The saturation field of the spin-(3/2, 1) Heisenberg ladder with unequal legs, and with biquadratic exchange

Each cell n ∈ ℤ has spins aₙ and bₙ of lengths 3/2 and 1 (ħ = 1), and

H = H₀ − h Sᶻ_total, with H₀ = Σₙ [aₙ·aₙ₊₁ + 0.5 bₙ·bₙ₊₁ + 0.75 aₙ·bₙ − 0.2 (aₙ·aₙ₊₁)² − 0.1 (bₙ·bₙ₊₁)² − 0.15 (aₙ·bₙ)²].

Bracket h_sat, the least h at which the polarized state is a ground state.

Bounds and percentage ranges are rounded outwards (lower ends down, upper ends up), but values after ≈ are rounded to the nearest. Excesses come from the printed numbers.

The polarized state has ⟨H₀⟩ = 9/4 + 0.5 × 1 + 0.75 × 3/2 − 0.2 × 81/16 − 0.1 × 1 − 0.15 × 9/4 = 2.425 per cell. A magnon (one spin lowered by a step) of momentum k costs an eigenvalue of h + T, where the Hermitian matrix T has

T_aa = −2.775 + 2.1 cos k, T_bb = −2.0125 + cos k, T_ab = 0.3375√6.

With u = cos k, det(h + T) = h² + 3.1uh − 4.7875h + 2.1u² − (5601/800)u + 3921/800. This is h(h − 1.6875) at k = 0 and h² − 7.8875h + 14.0025 at k = π. Over all k, the largest root in h occurs at k = π. Below it a magnon lowers the energy, so h_sat ≥ h₁ ≈ 5.18901.

N magnons that change H₀ by E prove h_sat ≥ −E/N. A site named twice is lowered twice. On Bloch sums of the magnon pairs a₁a₁, a₁b₁, a₁a₂ and a₁a₃ with momentum 0, H₀ changes by [[−8.1, 0.825√2, 2.2√3, 0], [0.825√2, −4.4125, 0, 0], [2.2√3, 0, −5.65, 2.1], [0, 0, 2.1, −5.55]], with lowest level at most −11.2832, so h_sat ≥ 5.6416, above h₁. Each row below limits the span from the first magnon to the last, in sites ordered a₁, b₁, a₂, …, which cramps the larger N.

N | greatest span | states | momentum | mean span | h_sat ≥ | above h₁?
2 | 48 | 98 | 0 | 1.2 | 5.7937 | yes
3 | 24 | 649 | π | 3.0 | 5.8541 | yes
4 | 12 | 884 | 0 | 6.4 | 5.7934 | yes
5 | 8 | 856 | π | 6.0 | 5.6148 | yes
6 | 6 | 605 | 0 | 5.2 | 5.1135 | no

The three magnons favour a₁a₁a₁ (20%), a₁a₁a₂ (14%) and a₁a₂a₂ (14%), with the rest spread over other configurations. A matrix-product state of bond dimension 16 has ⟨H₀⟩ ≤ −1.41412 and ⟨Sᶻ⟩ ≥ 1.84870 per cell, which gives h_sat ≥ (2.425 + 1.41412)/(2.5 − 1.84870) ≥ 5.8945.

From above, H is the sum of the translates of

K = a₁·a₂ + (1/2) b₁·b₂ + (3/8) (a₁·b₁ + a₂·b₂) − (1/5) (a₁·a₂)² − (1/10) (b₁·b₂)² − (3/40) [(a₁·b₁)² + (a₂·b₂)²] − h[(1/2) (aᶻ₁ + aᶻ₂ + bᶻ₁ + bᶻ₂)],

whose polarized state lies below all its states with 1, 2, 3 and 4 magnons beyond h ≈ 5.189, 6.3692, 6.161 and 5.265 respectively (no larger number needs more than the highest of these), so h_sat ≤ 6.370. Longer runs of sites, and added terms that cancel between translates, give these upper bounds:

best cluster tried of each length | equal shares | best terms added | excess over 5.8945 | time
a₁…b₂ | 6.370 | 6.370 | 8.1% | 0.2 s
a₁…a₃ | 7.443 | 6.131 | 4.0% | 0.7 s
a₁…b₃ | 7.117 | 6.127 | 3.9% | 6 s

So 5.8945 ≤ h_sat ≤ 6.127, which exceeds h₁ by 13.5 to 18.1%. The lower bound comes from the matrix-product state, and the upper from the row a₁…b₃, by separate certificates that are not printed.

With coupling g on (aₙ·bₙ)², and 2, 3 and 4 magnons kept within spans of only 32, 16 and 10 sites, which can understate or hide their binding:

g | h₁ | reached at | from 2 to 4 magnons | best upper bound on a₁…a₃
−0.075 | 5.2600 | k = π | 5.8564 (N = 3) | 6.1213
−0.225 | 5.1193 | k = π | 5.8578 (N = 3) | 6.1424
−0.3 | (77 + √577)/20 ≈ 5.0510 | k = π | 5.8679 (N = 3) | 6.1585
−0.45 | 4.9190 | k = π | 5.9067 (N = 3) | 6.2032
−0.6 | (293 + √8185)/80 ≈ 4.7934 | k = π | 5.9686 (N = 3) | 6.2647